The order of the low levels of two electrons on charges 1, 1/2 and 1 (isosceles triangle with apex angle 120°, R = 1.5 bohr)

Two electrons move in the continuum around fixed point charges: X(1) and X(3) are each a distance R from X(2), at an angle of 120°, where R = 1.5. In atomic units Ĥ = h₁ + h₂ + 1/r₁₂, with h = −∇²/2 − 1/r_X(1) − (1/2)/r_X(2) − 1/r_X(3). Energies omit the Coulomb energy among the centres, 2·(1/2)/1.5 + 1/2.598 ≈ 1.052. The point group is C2v, with X(1) at (0, 1.30, −0.15), X(2) at (0, 0, 0.60) and X(3) at (0, −1.30, −0.15). Levels are numbered 1¹A₁, 2¹A₁, … in each sector. How much of their order can be proved?

Bounds are rounded outwards (lower ones down, upper ones up). Gaps come from the printed numbers.

The states of h below −0.148 are counted by the eigenvalues above 1 of its Birman–Schwinger kernel. Expanding that in 1518 Sturmians, with a bound on the rest, shows that eigenvalue number 31 is at most 0.966, so there are only 30: 13×a₁ + 7×b₂ + 7×b₁ + 3×a₂. Gaussian orbitals |i⟩ approximate those, and 3×a₁ + 2×b₂ + a₂ + b₁ more allow for correlation. Bounds on their residuals prove h ≥ Σ eᵢ|i⟩⟨i| − 0.148(1 − P), where P projects on all 37. These are the main ones used below, with their radius about the centre of charge, their mean inverse distance from each kind of centre (which shows where they sit) and their e:

orbital | √⟨r²⟩ | ⟨1/r_X(1)⟩ | ⟨1/r_X(2)⟩ | e
1a₁ | 1.56 | 0.77 | 0.85 | −1.3608
1b₂ | 2.05 | 0.79 | 0.56 | −0.9668
2a₁ | 2.73 | 0.43 | 0.53 | −0.6329
1b₁ | 2.87 | 0.40 | 0.44 | −0.6034
3a₁ | 4.0 | 0.33 | 0.37 | −0.4962

Without repulsion a configuration has its bare energy, the sum of its e. A state with an electron outside P is only known to lie above −1.3608 − 0.148 = −1.5088, a ceiling on every bound from these orbitals. Bazley's projection restores part of the repulsion: by Cauchy–Schwarz, 1/r₁₂ is at least the operator that is (Q r₁₂ Q)⁻¹ on a set Q of configurations and 0 elsewhere, so that replacement lowers every level. Here Q holds all 1369 products, and the true Ĥ in the same space gives upper bounds (14 s). Each gap is relative to the level's distance below the one-electron ion at −1.360.

level | leading configuration (uncertified) | its bare energy | lower | upper | gap
1¹A₁ | (1a₁)² 92% | −1.3608 − 1.3608 = −2.7216 | −2.176 | −2.156 | 2.5%
1³B₂ | 1a₁ 1b₂ 97% | −1.3608 − 0.9668 = −2.3276 | −1.952 | −1.945 | 1.2%
1¹B₂ | 1a₁ 1b₂ 81% | −1.3608 − 0.9668 = −2.3276 | −1.749 | −1.718 | 8.7%
1³A₁ | 1a₁ 2a₁ 90% | −1.3608 − 0.6329 = −1.9937 | −1.657 | −1.650 | 2.4%
1³B₁ | 1a₁ 1b₁ 89% | −1.3608 − 0.6034 = −1.9642 | −1.639 | −1.632 | 2.6%
2¹A₁ | 1a₁ 2a₁ 72% | −1.3608 − 0.6329 = −1.9937 | −1.615 | −1.602 | 5.4%
1¹B₁ | 1a₁ 1b₁ 74% | −1.3608 − 0.6034 = −1.9642 | −1.606 | −1.595 | 4.7%
2³A₁ | 1a₁ 3a₁ 87% | −1.3608 − 0.4962 = −1.8570 | −1.603 | −1.599 | 1.7%
3¹A₁ | 1a₁ 3a₁ 69% | −1.3608 − 0.4962 = −1.8570 | −1.581 | −1.574 | 3.3%

The same calculation puts every other level at −1.529 or above, so exactly 5·1 + 4·3 = 17 states lie lower, counting each level's spin and spatial degeneracy. The proved order is 1¹A₁ < 1³B₂ < 1¹B₂ < 1³A₁ < 1³B₁ < {2¹A₁, 1¹B₁, 2³A₁} < 3¹A₁, with overlapping enclosures in braces. Repulsion puts 1³B₁ below 2¹A₁, although 1a₁ 1b₁ starts 0.0295 above 1a₁ 2a₁.

Separate Temple–Lehmann bounds with correlated Gaussians narrow 1¹A₁ to [−2.15880857, −2.15880663], 1³B₂ to [−1.94629156, −1.94628861] and 1¹B₂ to [−1.7243087, −1.7242890].

Where one configuration makes up at least half of both a triplet and a singlet of the same symmetry, the best of these enclosures test Hund's rule. The means are those of the pure configuration in each spin:

configuration | levels | ⟨r₁₂⟩ | ⟨1/r₁₂⟩ | singlet − triplet | lower level
1a₁ 1b₂ | 1³B₂, 1¹B₂ | 2.85, 1.85 | 0.400, 0.727 | [0.22197991, 0.22200256] | triplet
1a₁ 2a₁ | 1³A₁, 2¹A₁ | 3.10, 2.69 | 0.377, 0.491 | [0.035, 0.055] | triplet
1a₁ 1b₁ | 1³B₁, 1¹B₁ | 3.21, 2.84 | 0.365, 0.456 | [0.026, 0.044] | triplet
1a₁ 3a₁ | 2³A₁, 3¹A₁ | 4.05, 3.96 | 0.288, 0.352 | [0.018, 0.029] | triplet